Boundary terms in a cluster bound for the t–J model on the kagome strip at n = 7/10

Spin-½ electrons move on an infinite one-dimensional lattice with sites A, B, C, D and E in each cell, and the operators c are projected so that no site is doubly occupied. Each cell's bonds, with the far end's cell offset in brackets, are of three types:
  α (spokes): A–B, A–C, A–D, A–E
  β (edges): B–D, C–E
  γ (edges): D–B(1), E–C(1)
Coordination numbers are 4 for A, and 3 for B, C, D and E.

  H = Σ_bonds [−t T_ij + J(S_i·S_j − (1/4) n_i n_j)],

with T_ij = Σ_σ (c†_iσ c_jσ + h.c.), n_i = n_i↑ + n_i↓ and S_i the spin at i. Here t = 1 and J = 0.5. There are n = 7/10 electrons per site, or 7/2 per cell, and e is the ground-state energy per site.

Take the cluster D0 E0 A1 B1 C1 D1 E1 B2, with sites numbered 1 to 8 in that order. Sites are named by position, so B1 is site B of cell 1. Which equalities between the means of equivalent operators raise its lower bound on e most, starting from equal weights?

Bounds are rounded outwards (lower ones down, upper ones up). Gaps and percentages come from the printed numbers.

Averaging a ground state over the lattice's symmetries keeps its energy and gives equivalent terms equal means. The equivalent sites are B ~ C ~ D ~ E. So if a cluster operator h has the same total coefficient, for each type of term, as one cell of H − μ Σ n_i, then 5e − 3.5μ = ⟨h⟩, which is at least the lowest level λ of h over all sectors of particle number and Sᶻ. Each bound has its own best μ, and a cluster's means refer to a mixture of the lowest states of h with the right density. The cluster has the bonds α 34 35 36 37, β 46 57, γ 14 25 68. Equal weights give
  h = −(T_34 + T_35 + T_36 + T_37 + T_46 + T_57) − (2/3)(T_14 + T_25 + T_68) + 0.5(S_3·S_4 + S_3·S_5 + S_3·S_6 + S_3·S_7 + S_4·S_6 + S_5·S_7) − 0.125(n_3 n_4 + n_3 n_5 + n_3 n_6 + n_3 n_7 + n_4 n_6 + n_5 n_7) + (1/3)(S_1·S_4 + S_2·S_5 + S_6·S_8) − (1/12)(n_1 n_4 + n_2 n_5 + n_6 n_8) − μ[n_3 + (4/7)(n_1 + n_2 + n_4 + n_5 + n_6 + n_7 + n_8)],
and e ≥ −1.0058 at μ ≈ 0.54. The largest sector has 560 states. Some of the means that should agree are (uncertified)
  T_34 0.448, T_35 0.498, T_36 0.448, T_37 0.523;
  S_3·S_4 −0.114, S_3·S_5 −0.134, S_3·S_6 −0.114, S_3·S_7 −0.169;
  T_46 0.618, T_57 0.633;
  S_4·S_6 −0.171, S_5·S_7 −0.219;
  n_4 n_6 0.303, n_5 n_7 0.319;
  T_14 0.446, T_25 0.424, T_68 0.446;
  S_1·S_4 −0.159, S_2·S_5 −0.122, S_6·S_8 −0.159;
  n_1 0.827, n_2 0.813, n_4 0.622, n_5 0.631, n_6 0.622, n_7 0.647, n_8 0.827.

Upper bounds come from trial states. Uncorrelated sites, filled at random, have energy −0.098. A Fermi sea with one fixed spin direction on each site in a quadrupled cell (a net spin of 0.20 per site, densities that differ by up to 0.51 on equivalent sites) gives e ≤ −0.6069. Matrix-product states of bond dimension 16, 40 and 100 give e ≤ −0.9113, −0.9246 and −0.9281. A gap is the distance from a lower bound to −0.9281, relative to the energy −0.098 + 0.9281 = 0.8301 gained over the uncorrelated sites.

If operators F and G are equivalent in the lattice, a multiple of F − G may be added to h, and the best one forces ⟨F⟩ = ⟨G⟩. For the five types of operator whose means disagree most, among simple ones on up to three orbitals, imposing just the most violated relation gives
  n_1 n_2 − n_4 n_5, with mean 0.287: e ≥ −0.9948;
  n_8 − n_6, with mean 0.205: e ≥ −0.9999;
  n_5 T_37 − n_6 T_34, with mean 0.103: e ≥ −1.0045;
  n_1 n_2 n_5 − n_2 n_4 n_5, with mean 0.102: e ≥ −1.0016;
  n_2 T_14 − n_4 T_25, with mean 0.096: e ≥ −1.0050.
Each step below makes such trials and keeps the best, reoptimizing all coefficients. An arrow is a translation, and ~ another symmetry.
step | F | G | their sites | ⟨F⟩, ⟨G⟩ before | both after | lower bound | its rise as a share of the starting gap
1 | n_1 n_2 | n_4 n_5 | D0 E0 ~ B1 C1 | 0.670, 0.383 | 0.471 | −0.9948 | 14%
2 | n_8 | n_6 | B2 ~ D1 | 0.867, 0.645 | 0.713 | −0.9866 | 11%
3 | n_5 T_37 | n_4 T_36 | C1 A1 E1 ~ B1 A1 D1 | 0.460, 0.335 | 0.397 | −0.9846 | 2.6%
4 | T_27 | T_16 | E0 E1 ~ D0 D1 | 0.319, 0.131 | 0.212 | −0.9833 | 1.7%
5 | n_4 T_26 | n_5 T_17 | B1 E0 D1 ~ C1 D0 E1 | −0.123, −0.195 | −0.154 | −0.9826 | 0.9%
6 | S_2·S_5 | S_1·S_4 | E0 C1 ~ D0 B1 | −0.091, −0.171 | −0.128 | −0.9815 | 1.4%
7 | n_2 T_57 | n_8 T_46 | E0 C1 E1 ~ B2 B1 D1 | 0.471, 0.404 | 0.421 | −0.9807 | 1.0%
8 | n_6 T_24 | n_5 T_78 | D1 E0 B1 ~ C1 E1 B2 | −0.122, −0.197 | −0.151 | −0.9801 | 0.8%
9 | S_3·S_5 | S_3·S_7 | A1 C1 ~ A1 E1 | −0.107, −0.172 | −0.135 | −0.9787 | 1.8%
10 | n_1 S_5·S_8 | n_8 S_1·S_7 | D0 C1 B2 ~ B2 D0 E1 | −0.009, −0.075 | −0.025 | −0.9775 | 1.5%
11 | S_1·S_5 | S_7·S_8 | D0 C1 ~ E1 B2 | −0.023, −0.098 | −0.029 | −0.9768 | 0.9%
12 | n_7 T_36 | n_5 T_34 | E1 A1 D1 ~ C1 A1 B1 | 0.390, 0.346 | 0.368 | −0.9762 | 0.8%

At step 3 the largest mismatch, 0.134 between T_12 and T_45, would have gained 0.0004, against 0.0020 for the one kept. Steps 1, 3, 4, 5, 7, 8, 10, 11 and 12 bring in operators that h did not contain. Rounded to three decimals, the final certificate, at μ = 0.863, adds to h
  0.34(n_1 n_2 − n_4 n_5) + 0.456(n_8 − n_6) + 0.35(n_5 T_37 − n_4 T_36) + 0.154(T_27 − T_16) + 0.145(n_4 T_26 − n_5 T_17) + 0.11(S_2·S_5 − S_1·S_4) + 0.169(n_2 T_57 − n_8 T_46) + 0.114(n_6 T_24 − n_5 T_78) + 0.194(S_3·S_5 − S_3·S_7) + 0.158(n_1 S_5·S_8 − n_8 S_1·S_7) + 0.067(S_1·S_5 − S_7·S_8) + 0.149(n_7 T_36 − n_5 T_34).
With 0, 1, 2, … electrons the lowest levels are about 0.00, −3.36, −5.73, −7.00, −7.66, −7.901, −7.901, −7.80, −6.61. The proved minimum gives e ≥ [−7.9014 + 0.863 × 3.5]/5 ≥ −0.9762.

Optimizing the weights of H's terms imposes 24 relations and gives −0.9786. Whole families add to that:
family | more relations | lower bound | share of that gap closed
+ T_ij | 11 | −0.9742 | 8.7%
+ S_i·S_j | 11 | −0.9765 | 4.2%
+ n_k n_i n_j | 33 | −0.9769 | 3.4%
+ n_i n_j | 11 | −0.9774 | 2.4%
+ the families on up to two orbitals together | 33 | −0.9725 | 12%
The single families' largest mismatches at the optimized weights are T_26 −0.137 against T_17 −0.253; S_1·S_2 0.069 against S_4·S_5 0.014; n_2 n_4 n_6 0.313 against n_5 n_7 n_8 0.296; n_2 n_4 0.501 against n_7 n_8 0.489.
The last row took 4 s from a warm start, and the twelve chosen relations reach 89% of its gain over their starting point.

The gap 0.0444 of the best bound splits among the terms of H by the difference of their uncertified means:
term | coefficient per site | mean in the bound | in the best trial state | part of the gap
S_i·S_j on α bonds | 0.4 | −0.1339 | −0.1303 | 0.001
T_ij on β bonds | −0.4 | 0.5101 | 0.4817 | 0.011
T_ij on γ bonds | −0.4 | 0.4489 | 0.3766 | 0.029
S_i·S_j on γ bonds | 0.2 | −0.1132 | −0.0938 | 0.004
n_i n_j on γ bonds | −0.05 | 0.4587 | 0.4756 | −0.001
Four smaller terms, not listed, make up −0.0005.

Result: −0.9725 ≤ e ≤ −0.9281, a gap of 5.3%. The lower bound comes from adding the families on up to two orbitals together, by a separate certificate that is not shown. The best mean-field energy found, −0.6069, is too high by 0.3212 to 0.3656.